Grand potential of free fermions on the star (3.12.12) lattice with two types of bond at T = 1/4

The infinite star (3.12.12) lattice has sites A to F in each cell (r₁,r₂). With a bare letter meaning cell 0, the bonds of type 1 are the translates of A–B, A–C, B–C, D–E, D–F and E–F; those of type 2 are the translates of A–F(0,−1), B–E(−1,0) and C–D. Spinless fermions hop with the one-particle matrix h, whose elements are −3 on type 1 and −1 on type 2, at zero chemical potential. With Boltzmann's constant 1, bound W = −T ln 2 − Ω, where Ω is the grand potential per site.

Bounds are rounded outwards (lower ones down, upper ones up), and the gaps between them come from the printed numbers.

Over h's eigenvalues ε, Ω = ⟨ε⟩/2 − T⟨ln 2cosh(ε/2T)⟩. So W is the mean of g(x) = (1/4) ln cosh(2√x) over the spectrum of x = h². As a sum of T ln(1 + x/ν²) over Matsubara frequencies ν, g has derivatives of alternating sign. The largest absolute row sum of h is 7, so x ≤ 49.

Summing the squares in a row of hᵏ gives the diagonal of h²ᵏ.
h²: 2×3² + 1² = 19; h⁴: 19² + 2×9² + 4×3² = 559; h⁶: 2×87² + 54² + 37² + 8×9² + 2×3² = 20089; h⁸: 559² + 2×432² + 4×141² + 108² + 4×54² + 10×9² = 789391.

For k = 0, 1, …, the moments mₖ = ⟨xᵏ⟩ begin 1, 19, 559, 20089, 789391, 32461039, 1371419749, 59012342065. The means of (49 − x)xᵏ begin 30, 372, 7302, 194970, 6219120, 219171162.

A Gauss, Radau or Lobatto rule replaces the spectrum by a few weighted nodes with the same moments up to order K, fixing none, one or both ends of x's range as nodes. The others are the roots of a polynomial that is orthogonal under the weight which vanishes at those ends. The rule integrates a Hermite interpolant of g, whose remainder has one sign, so rules with a node at 0 give lower bounds and the others upper bounds.
K = 1: Lobatto gives (30/49) g(0) + (19/49) g(49), so W ≥ 1.289.
   Gauss gives g(19), so W ≤ 2.007.
K = 2: Radau gives (198/559) g(0) + (361/559) g(559/19), so W ≥ 1.639.
   Radau gives (50/61) g(62/5) + (11/61) g(49) ≈ 1.30114 + 0.59990, so W ≤ 1.902.
K = 3: Lobatto gives 0.22548 g(0) + 0.64525 g(1217/62) + 0.129274 g(49) ≈ 0 + 1.3176 + 0.4301, so W ≥ 1.747.
   Gauss, from the roots of 11x² − 526x + 3845, gives 0.6647 g(9.006) + 0.3353 g(38.81) ≈ 0.8822 + 0.9863, so W ≤ 1.869.
K = 4: Radau, from the roots of 3845x² − 209371x + 2094536, gives 0.1269 g(0) + 0.6067 g(13.21) + 0.2664 g(41.25) ≈ 0 + 0.997 + 0.809, so W ≥ 1.806.
   Radau, from the roots of 83x² − 3223x + 19763, gives 0.57847 g(7.6318) + 0.34098 g(31.200) + (547/6791) g(49) ≈ 0.699 + 0.893 + 0.268, so W ≤ 1.860.
K = 5: Lobatto, from the roots of 19763x² − 915475x + 7611845, gives 0.08609 g(0) + 0.5780 g(10.86) + 0.27616 g(35.461) + 0.05978 g(49) ≈ 0 + 0.852 + 0.774 + 0.199, so W ≥ 1.825.
   Gauss, from the roots of 547x³ − 39288x² + 752358x − 3321493, gives 0.4695 g(6.313) + 0.3288 g(22.22) + 0.20165 g(43.296) ≈ 0.5085 + 0.7180 + 0.6285, so W ≤ 1.855.

Gaps are relative to the last row's midpoint, W ≈ 1.85, and some odd K are skipped.
K | W ≥ | W ≤ | gap/W
6 | 1.837 | 1.853 | 0.86%
7 | 1.8431 | 1.8520 | 0.48%
8 | 1.8480 | 1.8517 | 0.20%
10 | 1.85070 | 1.85153 | 0.045%
12 | 1.85122 | 1.85147 | 0.014%
14 | 1.851408 | 1.851456 | 0.0026%
16 | 1.851440 | 1.851454 | 0.00076%
18 | 1.8514507 | 1.8514532 | 0.00014%
19 | 1.8514520 | 1.8514531 | 5.9×10⁻⁵%
These rules and 20 exact moments took 0.3 s. The high-temperature series begins 19/2 − 559/3 + 321424/45 − 107357176/315 ≈ −333851, with growing terms. Over a range of T, K = 8 gives:
T | W ≥ | W ≤
1 | 1.374094 | 1.374169
1/2 | 1.6792 | 1.6805
1/4 | 1.8480 | 1.8517
1/8 | 1.9331 | 1.9384
1/16 | 1.9756 | 1.9817

Now reverse the hopping's sign on the D–F bonds.
h²: 2×3² + 1² = 19; h⁴: 19² + 2×9² + 4×3² = 559; h⁶: 2×87² + 54² + 37² + 8×9² + 2×3² = 20089; h⁸: 559² + 2×432² + 4×141² + 10×9² = 766063.
The moments become 1, 19, 559, 20089, 766063, 29661679, …, first differing at m₄. With the same K for both models, it takes K = 4 to prove that this lowers Ω, by W ≥ 1.865 against the old bound, W ≤ 1.860.